Local energies of the spin-(½, ½, 1) Ising–Heisenberg period-three chain with single-ion anisotropy and rhombic anisotropy

Each cell n ∈ ℤ has spins aₙ, bₙ and cₙ of lengths ½, ½ and 1 (ħ = 1), and

H = Σₙ [aₙ·bₙ + 0.75 bₙ·cₙ + 1.5 cᶻₙaᶻₙ₊₁ + 2 (cᶻₙ)² − [(cˣₙ)² − (cʸₙ)²]].

Bound the ground-state energy per cell, e, by Barta's inequality with Jastrow functions.

Bounds are rounded outwards (lower ones down, upper ones and ⟨H⟩ up), but values after ≈ are rounded to the nearest. Gaps come from the printed bounds.

Turning every bₙ by π about z leaves no positive off-diagonal element. The ground state is then nonnegative, so for any ψ > 0, e is an average of the local energy Hψ/ψ per cell over configurations, and at least its minimum. For spins of length s and z component m, put ψ = φ Π √binomial(2s, s + m). A step from m to m ± 1 then contributes s ∓ m in place of a square root. A pattern lists the sites in the order a₁, b₁, c₁, a₂, … and repeats. In patterns, +, 0 and − are m = 1, 0 and −1.

For φ = 1 the local energy is 2.375 on ↑↑+, −0.125 on ↑↑0, −0.625 on ↑↑−, −1.125 on ↑↓0 and −1.625 on ↑↓+↓↑−, and a search of all patterns finds nothing lower than −1.625.

For φ = Πₙ u^((cᶻₙ)²), lowering aᶻₙ and raising bᶻₙ multiplies φ by 1; lowering bᶻₙ and raising cᶻₙ, by u^(2cᶻₙ + 1); lowering cᶻₙ twice, by 1 (with the values before the move).

pattern | local energy | at u = 8/5
↑↑+ | 2.375 | 2.3750
↑↑0 | 0.25 − 0.375u | −0.3500
↑↑− | 0.125 − 0.75u⁻¹ | −0.3438
↑↓+ | 0.625 − 0.75u⁻¹ | 0.1563
↑↓0 | −0.75 − 0.375u | −1.3500
↑↓+↓↑− | −0.875 − 0.75u⁻¹ | −1.3438

Each piece of the local energy depends on at most two consecutive spins, so a configuration is a path through overlapping words, and the lowest is a cycle. The table shows a few, including the lowest from a search of them all, the pattern ↑↓0, so e ≥ −1.35.

For φ = Πₙ u^(2 aᶻₙbᶻₙ) v^(2 bᶻₙcᶻₙ) w^((cᶻₙ)²) t^(2 cᶻₙaᶻₙ₊₁), lowering aᶻₙ and raising bᶻₙ multiplies φ by v^(2cᶻₙ) t^(−2cᶻₙ₋₁); lowering bᶻₙ and raising cᶻₙ, by u^(−2aᶻₙ) v^(−2cᶻₙ − 1) w^(2cᶻₙ + 1) t^(2aᶻₙ₊₁); lowering cᶻₙ twice, by v^(−4bᶻₙ) t^(−4aᶻₙ₊₁).

pattern | local energy | at u = 4/7, v = 4/5, w = 4/7, t = 5/6
↑↑+ | 3.375 − v⁻²t⁻² | 1.1250
↑↑0 | 0.25 − 0.375u⁻¹v⁻¹wt | −0.1406
↑↑− | 1.125 − 0.75u⁻¹vw⁻¹t − v²t² | −0.8507
↑↓+ | 2.125 − 1.5v²t⁻² − 0.75uvw⁻¹t⁻¹ | 0.0226
↑↓0 | −0.75 − 0.375uv⁻¹wt⁻¹ | −0.9337
↑↓−↓↑+ | 2.875 − 1.5v⁻²t⁻² | −0.5000

With words of four spins, the search finds no cycle below the pattern ↑↓0, so e ≥ −183/196 ≈ −0.9337.

A matrix-product state of bond dimension 16 gives e ≤ −0.872159. Each row below optimizes one factor for every product of z components of its type and of even degree. Distances count places in the order above. The factors printed above were simplified, so a row of the same type can do better. A gap is the distance to −0.872159 as a fraction of that bound's depth below the infinite-temperature energy of 4/3.

products | factors | e ≥ | gap | some lowest patterns | ⟨H⟩ in ψ | time
one site | 1 | −1.347 | 22% | ↓↑0, ↑↓+↓↑− | 0.129 | 0.01 s
pairs, distance ≤ 1 | 4 | −0.921 | 2.2% | ↑↓0, ↓↑0, ↓↓+ | −0.645 | 0.02 s
pairs, distance ≤ 2 | 7 | −0.8780 | 0.26% | ↑↓0, ↓↑0, ↓↓+ | −0.691 | 0.05 s
pairs, distance ≤ 3 | 10 | −0.8745 | 0.11% | ↑↑+, ↑↑−, ↑↓0 | −0.704 | 0.09 s
pairs, distance ≤ 4 | 13 | −0.8734 | 0.056% | ↑↑−, ↑↓0, ↓↑0 | −0.712 | 0.4 s
pairs, distance ≤ 5 | 16 | −0.87257 | 0.019% | ↑↓0, ↓↑0, ↓↑0↓↓+ | not computed | 2 s
degree ≤ 4, distance ≤ 2 | 10 | −0.8741 | 0.088% | ↑↑−, ↑↓0, ↓↑0 | −0.479 | 0.08 s
degree ≤ 4, distance ≤ 3 | 23 | −0.8732 | 0.047% | ↑↑−, ↑↓0, ↓↑0 | −0.532 | 0.7 s

So local energies and that state give −0.87257 ≤ e ≤ −0.872159. The lower bound comes from the optimized factors of the row “pairs, distance ≤ 5”, by a separate certificate that is not printed. For comparison, locally translation-invariant density matrices on seven spins give e ≥ −0.872241 (0.7 s), a gap of 0.000082, which is 5.0 times narrower than the 0.000411 of local energies. Altogether, with those density matrices, −0.872241 ≤ e ≤ −0.872159.